Building the Kantorovich potential of four atoms on 11 sites of a square lattice

A finite lattice model has four atoms, at most one per site. The sites are A (2,0), B (3,0), C (0,1), D (1,1), E (2,1), F (3,1), G (0,2), H (1,2), J (2,2), K (0,3), L (1,3):

      A B
  C D E F
  G H J
  K L

The soft-core pair energy 200/(1 + r⁶/64) is rounded to w = 197, 178, 100, 68, 22, 16, 12, 6, 2 at squared distances r² = 1, 2, 4, 5, 8, 9, 10, 13, 18. The mean occupations are ρ = A 0.4, B 0.2, C 0.2, D 0.6, E 0.3, F 0.2, G 0.3, H 0.6, J 0.3, K 0.3, L 0.6. A plan is a mixture of configurations (lists of occupied sites) with these means, and V is the least mean repulsion of any plan. No quantum state with these occupations has less.

The pair energies are
    B  C   D   E   F   G   H   J   K   L
A 197 68 178 197 178  22  68 100   6  12
B     12  68 178 197   6  22  68   2   6
C        197 100  16 197 178  68 100  68
D            197 100 178 197 178  68 100
E                197  68 178 197  22  68
F                     12  68 178   6  22
G                        197 100 197 178
H                            197 178 197
J                                 68 178
K                                    197

Given any potential u on the sites, call a configuration's repulsion minus its sum of u its net energy. If c is the lowest of the 330 net energies, averaging gives V ≥ c + Σ u_i ρ_i. Start from the Hartree potential Σ_{j≠i} w_ij ρ_j, rounded: u = A 341, B 254, C 438, D 509, E 526, F 346, G 493, H 542, J 544, K 376, L 389. The lowest is CEJK, with c = 555 − 438 − 526 − 544 − 376 = −1329, so V ≥ −1329 + 1789.7 = 460.7.

If every lowest configuration has at most k atoms in a set S, but ρ(S) > k, raising u on S by δ gains δ(ρ(S) − k), until a fuller configuration ties. Each step scans many sets for an S with a large gain. It lists the configurations that are lowest, then one that ties with them soonest and its present net energy.
1. S = DHL has ρ = 1.8 but gets none from CEJK. BDHL has 3 there, at 590 − 254 − 509 − 542 − 389 = −1104, so δ = 225/3 = 75. Now u = (341, 254, 438, 584, 526, 346, 493, 617, 544, 376, 464), c = −1329, V ≥ 595.7.
2. S = ADEG has ρ = 1.6 but gets 1 from BDHL, CDFL, CEJK. AGHJ has 2 there, at 684 − 341 − 493 − 617 − 544 = −1311, so δ = 18. Now u = (359, 254, 438, 602, 544, 346, 511, 617, 544, 376, 464), c = −1347, V ≥ 606.5.
3. S = AKL has ρ = 1.3 but gets 1 from AGHJ, BDHL, CDFL, CEJK. DEKL has 2 there, at 652 − 602 − 544 − 376 − 464 = −1334, so δ = 13. Now u = (372, 254, 438, 602, 544, 346, 511, 617, 544, 389, 477), c = −1360, V ≥ 610.4.
4. S = ACDEH has ρ = 2.1 but gets 2 from AGHJ, BDHL, CDFL, CEJK, DEKL. CDEL has 3 there, at 730 − 438 − 602 − 544 − 477 = −1331, so δ = 29. Now u = (401, 254, 467, 631, 573, 346, 511, 646, 544, 389, 477), c = −1418, V ≥ 613.3.
5. S = ABFK has ρ = 1.1 but gets at most 1 from AGHJ, BDHL, CDEL, CDFL, CEJK, DEKL. DFHK has 2 there, at 617 − 631 − 346 − 646 − 389 = −1395, so δ = 23. Now u = (424, 277, 467, 631, 573, 369, 511, 646, 544, 412, 477), c = −1441, V ≥ 615.6.
6. S = ACDEH has ρ = 2.1 but gets 2 from AGHJ, BDHL, CDFL, CEJK, DEKL, DFHK. ACEL has 3 there, at 513 − 424 − 467 − 573 − 477 = −1428, so δ = 13. Now u = (437, 277, 480, 644, 586, 369, 511, 659, 544, 412, 477), c = −1467, V ≥ 616.9.

The lowest configurations can now be mixed into ρ, and such a plan attains the bound:
probability | configuration | repulsion | sum of u
0.3 | AGHJ | 22 + 68 + 100 + 197 + 100 + 197 = 684 | 2151
0.2 | BDHL | 68 + 22 + 6 + 197 + 100 + 197 = 590 | 2057
0.2 | DEKL | 197 + 68 + 100 + 22 + 68 + 197 = 652 | 2119
0.1 | ACEL | 68 + 197 + 12 + 100 + 68 + 68 = 513 | 1980
0.1 | CDFL | 197 + 16 + 68 + 100 + 100 + 22 = 503 | 1970
0.1 | DFHK | 100 + 197 + 68 + 68 + 6 + 178 = 617 | 2084
Hence V = 0.3·684 + 0.2·590 + 0.2·652 + 0.1·513 + 0.1·503 + 0.1·617 = 616.9, which is 277.74 below the mean field, Σ_{i<j} w_ij ρ_i ρ_j = 894.64. Relative to that 277.74, the gap was 56% initially, 7.6% after step 1, 2.3% after step 3 and 0.47% after step 5.

An error in the potential leaves the bound valid, at this price:
change | a lowest configuration | change in c | change in Σ u_i ρ_i | loss
u_D + 5 | BDHL | −5 | 3 | 2
u_D − 5 | ACEL | 0 | −3 | 3
u_L + 5 | ACEL | −5 | 3 | 2
u_L − 5 | AGHJ | 0 | −3 | 3
u_E + 5 | ACEL | −5 | 1.5 | 3.5
u_E − 5 | AGHJ | 0 | −1.5 | 1.5
u_J + 5 | AGHJ | −5 | 1.5 | 3.5
u_J − 5 | ACEL | 0 | −1.5 | 1.5